Exactly solvable pieces for the SU(3) Heisenberg model on a modulated body-centred cubic lattice, J = (1, 1/2, 1/4, 3/4)

SU(3) spins, each with three colours, sit on an infinite body-centred cubic lattice with a periodic pattern of couplings. Its 3D cell has two sites (A, B), and B(−1,−1,0) is B shifted by (−1,−1,0) cells. Each cell's eight bonds form four symmetry classes:
class 1, J₁ = 1: A–B, A–B(−1,−1,0) (making chains)
class 2, J₂ = 1/2: A–A(1,0,0), A–A(0,1,0) (making sheets)
class 3, J₃ = 1/4: A–B(0,0,−1), A–B(−1,−1,−1) (making chains)
class 4, J₄ = 3/4: B–B(1,0,0), B–B(0,1,0) (making sheets)
H = Σ J Pᵢⱼ counts each bond once, and Pᵢⱼ swaps two sites' colours. Bound the ground-state energy per site, e.

Decimal bounds are rounded outwards (lower ones down, upper ones up). Gaps and percentages come from the printed numbers.

Let pₖ be the mean of ⟨P⟩ over class k. The classes have 1, 1, 1 and 1 bonds per site, so e = p₁ + (1/2)p₂ + (1/4)p₃ + (3/4)p₄. An operator inequality on a small piece, averaged over its symmetry copies, constrains p₁, p₂, p₃ and p₄ in any state. Minimizing e under such constraints gives a lower bound. A piece's sites are numbered as listed. The sum C of all swaps within a set equals Σ (column − row) over the boxes of its Young diagram, which has at most three rows, and subsets' diagrams combine by the Littlewood–Richardson rule. Diagrams are given by row lengths, in the order of the C terms.

Single bonds allow −1 ≤ p₁, p₂, p₃, p₄ ≤ 1, so e ≥ −5/2, with the optimum p = (−1, −1, −1, −1).

Stars.
(a) On the four-arm star {A, B, B(0,0,−1), B(−1,−1,0), B(−1,−1,−1)}, P₁₂+P₁₃+P₁₄+P₁₅ = C(1…5) − C(2…5) has minimum −2, at [2,2,1] [2,2] (C = −2, 0) and [3,1,1] [3,1] (C = 0, 2), and next −1, at [4,1] [4] (C = 5, 6). Its bonds 1–2, 1–4 (class 1) and 1–3, 1–5 (class 3) give 2p₁ + 2p₃ ≥ −2, which the last optimum's −4 violates.
(b) The four-arm star {B, A, B(1,0,0), B(−1,0,0), A(1,1,0)} has the levels of (a). Its bonds 1–2, 1–5 (class 1) and 1–3, 1–4 (class 4) give 2p₁ + 2p₄ ≥ −2, which the last optimum's −4 violates.
(c) On the six-arm star {A, B, A(1,0,0), A(−1,0,0), A(0,1,0), A(0,−1,0), B(−1,−1,0)}, P₁₂+P₁₃+P₁₄+P₁₅+P₁₆+P₁₇ = C(1…7) − C(2…7) has minimum −2, at [3,3,1] [3,3] (C = 1, 3), [4,2,1] [4,2] (C = 3, 5) and [5,1,1] [5,1] (C = 7, 9), and next −1. Its bonds 1–2, 1–7 (class 1) and 1–3, 1–4, 1–5, 1–6 (class 2) give 2p₁ + 4p₂ ≥ −2, which the last optimum's −6 violates.
(d) The six-arm star {B, A, B(1,0,0), B(−1,0,0), B(0,1,0), B(0,−1,0), A(1,1,0)} has the levels of (c). Its bonds 1–2, 1–7 (class 1) and 1–3, 1–4, 1–5, 1–6 (class 4) give 2p₁ + 4p₄ ≥ −2, which the last optimum's −6 violates.
By (a), (b), (c) and (d), e = (1/8)(2p₁ + 2p₃) + (1/8)(2p₁ + 2p₄) + (1/8)(2p₁ + 4p₂) + (1/8)(2p₁ + 4p₄) ≥ −1/4 − 1/4 − 1/4 − 1/4 = −1, now at p = (−1, 0, 0, 0).

Complete multipartite pieces.
(e) On the square {A, A(0,0,1), B, B(−1,−1,0)} (opposite corners first), P₁₃+P₁₄+P₂₃+P₂₄ = C(1…4) − C(3,4) − C(1,2) has minimum −2, at [2,1,1] [2] [1,1] (C = −2, 1, −1) and [2,2] [2] [2] (C = 0, 1, 1), up to swapping like groups of sites, and next 0, for example at [2,1,1] [1,1] [1,1] (C = −2, −1, −1). Its bonds 1–3, 1–4 (class 1) and 2–3, 2–4 (class 3) give 2p₁ + 2p₃ ≥ −2, which the last optimum's −2 just meets.
They gain nothing, as p = (−1, 0, 0, 0) still satisfies all 21 inequalities kept for these pieces. The others aren't listed here.

Trial states give upper bounds.
A group of n sites, antisymmetrized in n colours, has P = −1 inside. Between groups of n and m sites with s colours in common, ⟨P⟩ = s/(nm).
Colour {A, B} with 1,2, {A(0,1,0), B(−1,0,0)} with 1,2, {B(0,1,0)} with 3 and {A(0,2,0)} with 3, and repeat by (1,2,0), (1,−1,0) and (0,0,1). Then p₁ = (2 × (−1) + 4 × 0)/6 = −1/3, p₂ = (4 × 0 + 2 × 1/2)/6 = 1/6, p₃ = (4 × 0 + 2 × 1/2)/6 = 1/6 and p₄ = (4 × 0 + 2 × 1/2)/6 = 1/6, so e ≤ −1/12 < −0.0833.
Colour {A, B, B(−1,−1,0)} with 1,2,3 and {A(−1,0,0), A(0,1,0), B(−1,0,0)} with 1,2,3, and repeat by (1,2,0), (1,−1,0) and (0,0,1). Then p₁ = (4 × (−1) + 2 × 1/3)/6 = −5/9, p₂ = 1/3, p₃ = 1/3 and p₄ = 1/3, so e ≤ −1/18 < −0.0555.
Random colours have e = 5/6, and the first state gains 11/12 on that.

Each row keeps the pieces above it, except in the last column. Gaps run from the exact fractions above to the −1/12 of the first state, relative to that gain.
pieces added | inequalities kept for these pieces (the strongest for each left side) | e ≥ | gap | e ≥ from these and single bonds
single bonds | 8 | −2.5000 | 264% | −2.5000
stars | 31 | −1.0000 | 100% | −1.0000
complete multipartite pieces | 21 | −1.0000 | 100% | −1.2500
The last column also rests on:
  2p₁ + 2p₄ ≥ −2, from equal weights on the square {A, B(−1,0,0), B, B(−1,−1,0)} (opposite corners first)
  4p₂ ≥ −2, from equal weights on the square {A, A(1,1,0), A(1,0,0), A(0,1,0)} (opposite corners first)
  for complete multipartite pieces, e = (1/8)(2p₁ + 2p₃) + (3/8)(2p₁ + 2p₄) + (1/8)(4p₂) ≥ −1/4 − 3/4 − 1/4 = −5/4
Of the inequalities kept in all rows together, 45 aren't printed above, as no bound in the table needs them.

So −1.0000 ≤ e ≤ −0.0833. The first state leaves slack 5/3 in (a), 5/3 in (b), 2 in (c) and 2 in (d). Multiplied by 1/8, 1/8, 1/8 and 1/8, that is 23%, 23%, 27% and 27% of the gap of 11/12.

With unweighted pieces alone, the bound depends on the number of colours as follows:
colours | inequalities that decide | e ≥
2 | 2p₁ + 2p₃ ≥ −1 (four-arm star); 2p₁ + 2p₄ ≥ −1 (four-arm star); 2p₁ + 4p₂ ≥ −1 (six-arm star); 2p₁ + 4p₄ ≥ −1 (six-arm star) | −1/2
3 | 2p₁ + 2p₃ ≥ −2 (four-arm star); 2p₁ + 2p₄ ≥ −2 (four-arm star); 2p₁ + 4p₂ ≥ −2 (six-arm star); 2p₁ + 4p₄ ≥ −2 (six-arm star) | −1
4 | 2p₁ + 4p₂ + 2p₃ ≥ −3 (eight-arm star); 2p₁ + 2p₃ + 4p₄ ≥ −3 (eight-arm star); 4p₁ + 2p₂ + 2p₄ ≥ −4 (complete bipartite graph of 2 + 4 sites) | −9/8
5 | p₁ ≥ −1 (bond); 2p₁ + 4p₄ ≥ −4 (six-arm star); 2p₁ + 4p₂ + 2p₃ ≥ −4 (eight-arm star) | −13/8
6 | p₁ ≥ −1 (bond); 2p₁ + 4p₄ ≥ −5 (six-arm star); 2p₁ + 4p₂ + 2p₃ ≥ −5 (eight-arm star) | −31/16
8 | p₁ ≥ −1 (bond); p₄ ≥ −1 (bond); 2p₁ + 4p₂ + 2p₃ ≥ −7 (eight-arm star) | −19/8